The best order of 6 unequal parallel dipoles in a linear harmonic trap

6 classical particles move on the x axis: 3 of kind A (moment q = 2, trap energy 0.5x²), 2 of kind B (moment q = 6, trap energy 0.5x²) and 1 of kind C (moment q = 9, trap energy 0.5x²). A pair at distance r adds qq′/r³. Find the order in the ground state, and enclose its energy E₀.

Bounds, including the cost of other orders, are rounded outwards (lower ones down, upper ones up), and the closest rival's energy down and its slack up. Percentages come from the printed bounds.

Clusters first. Write each trap energy as kx²/2. The k total 6, so Lagrange's identity bounds the trap energy below by Σ_pairs kk′r²/12, and each pair can be minimized alone.
pair | number | energy | best r | minimum
AA | 3 | (1/12)r² + 4/r³ | 2.352 | 0.7684
AB | 6 | (1/12)r² + 12/r³ | 2.93 | 1.1925
AC | 3 | (1/12)r² + 18/r³ | 3.178 | 1.4024
BB | 1 | (1/12)r² + 36/r³ | 3.65 | 1.8505
BC | 2 | (1/12)r² + 54/r³ | 3.959 | 2.1764
So E₀ ≥ 19.87. The sum of a triple's three such pair energies has the minimum (certified as below) AAA 3.0439 (×1), AAB 3.9225 (×6), AAC 4.3524 (×3), BAB 4.9386 (×3), BAC 5.4426 (×6), BBC 8.0106 (×1). Each pair lies in 4 triples, and dividing the total by 4 gives E₀ ≥ 23.77. The 15 clusters of 4, divided by 6, give 27.88. The 6 clusters of 5, divided by 4, give 32.22.

In a fixed order each pair energy is convex in x′ − x, so it lies above its tangent at trial positions, a constant force 3qq′/r⁴. The particles then decouple. With G the net force on one from the others, minimizing kx²/2 − Gx gives E ≥ E_trial − Σ (kx − G)²/(2k) for that whole order. Take BBAAAC at −4.33, −2.06, −0.45, 0.77, 2.03, 4.04. For each later particle, a row gives the distance, the pair energy and the force on that particle.
B₁ | 2.27, 3.0777, 4.067 | 3.88, 0.2054, 0.159 | 5.1, 0.0905, 0.053 | 6.36, 0.0466, 0.022 | 8.37, 0.0921, 0.033
B₂ | 1.61, 2.8754, 5.358 | 2.83, 0.5294, 0.561 | 4.09, 0.1754, 0.129 | 6.1, 0.2379, 0.117
A₃ | 1.22, 2.2028, 5.417 | 2.48, 0.2622, 0.317 | 4.49, 0.1989, 0.133
A₄ | 1.26, 1.9996, 4.761 | 3.27, 0.5148, 0.472
A₅ | 2.01, 2.2166, 3.308
particle | G | kx | slack
B₁ | −4.334 | −4.33 | 8.0×10⁻⁶
B₂ | −2.098 | −2.06 | 0.00072
A₃ | −0.35 | −0.45 | 0.0050
A₄ | 0.798 | 0.77 | 0.00039
A₅ | 1.921 | 2.03 | 0.0059
C₆ | 4.063 | 4.04 | 0.00026
The rows' pair energies sum to 3.5123 + 3.8181 + 2.6639 + 2.5144 + 2.2166, and the trap adds 22.1152. The minimum for BBAAAC is therefore in [36.828, 36.841].

trial for BBAAAC | lower | upper | gap/E₀
equal spacing 1.7 from −4.25, matched to the equilibrium | −97 | 43 | 380%
equilibrium rounded to 0.1 | 33.6 | 37.0 | 9.2%
equilibrium rounded to 0.01 | 36.828 | 36.841 | 0.035%
equilibrium rounded to 0.001 | 36.83996 | 36.84024 | 0.00076%
Measured from the final upper bound, the cluster bounds leave 46%, 35%, 24% and 13%.

The closest rival, BAAABC, taken at −3.91, −2.09, −0.84, 0.38, 1.99, 4.48, has the unbalanced forces −0.004, −0.025, 0.115, −0.084, −0.066, 0.054, so it can't go below its energy less its slack, 37.132 − 0.015 = 37.117. Certifying all 30 orders (up to reflection) at their equilibria, in interval arithmetic, took 0.05 s. The table has the lowest 14 and the highest two.
rank | order | spacings | E, at least
1 | BBAAAC | 2.27, 1.61, 1.22, 1.26, 2.01 | 36.84022
2 | BAAABC | 1.82, 1.25, 1.22, 1.61, 2.50 | 37.131
3 | BABAAC | 1.83, 1.61, 1.57, 1.26, 2.01 | 37.731
4 | BAABAC | 1.82, 1.25, 1.56, 1.62, 2.03 | 37.807
5 | BAAACB | 1.82, 1.25, 1.22, 1.77, 2.47 | 38.61
6 | BAACAB | 1.81, 1.25, 1.72, 1.77, 1.83 | 39.88
7 | ABAABC | 1.74, 1.61, 1.21, 1.60, 2.49 | 40.15
8 | ABABAC | 1.73, 1.62, 1.57, 1.61, 2.02 | 40.98
9 | ACAABB | 1.90, 1.77, 1.22, 1.60, 2.26 | 41.32
10 | ABBAAC | 1.72, 2.03, 1.55, 1.25, 2.00 | 41.36
11 | ABAACB | 1.74, 1.61, 1.21, 1.76, 2.46 | 41.68
12 | AABABC | 1.37, 1.58, 1.57, 1.61, 2.48 | 41.69
13 | ACABAB | 1.89, 1.79, 1.57, 1.59, 1.81 | 42.45
14 | AAABBC | 1.37, 1.23, 1.54, 2.03, 2.47 | 42.48
29 | AACBBA | 1.35, 1.71, 2.15, 2.00, 1.69 | 49.35
30 | AABCBA | 1.35, 1.55, 2.14, 2.19, 1.69 | 49.69
The first equilibrium's energy is at most 36.84023. So 36.84022 ≤ E₀ ≤ 36.84023, and the ground state is BBAAAC. Any inequivalent order costs at least 0.29 more, about 0.79% of E₀.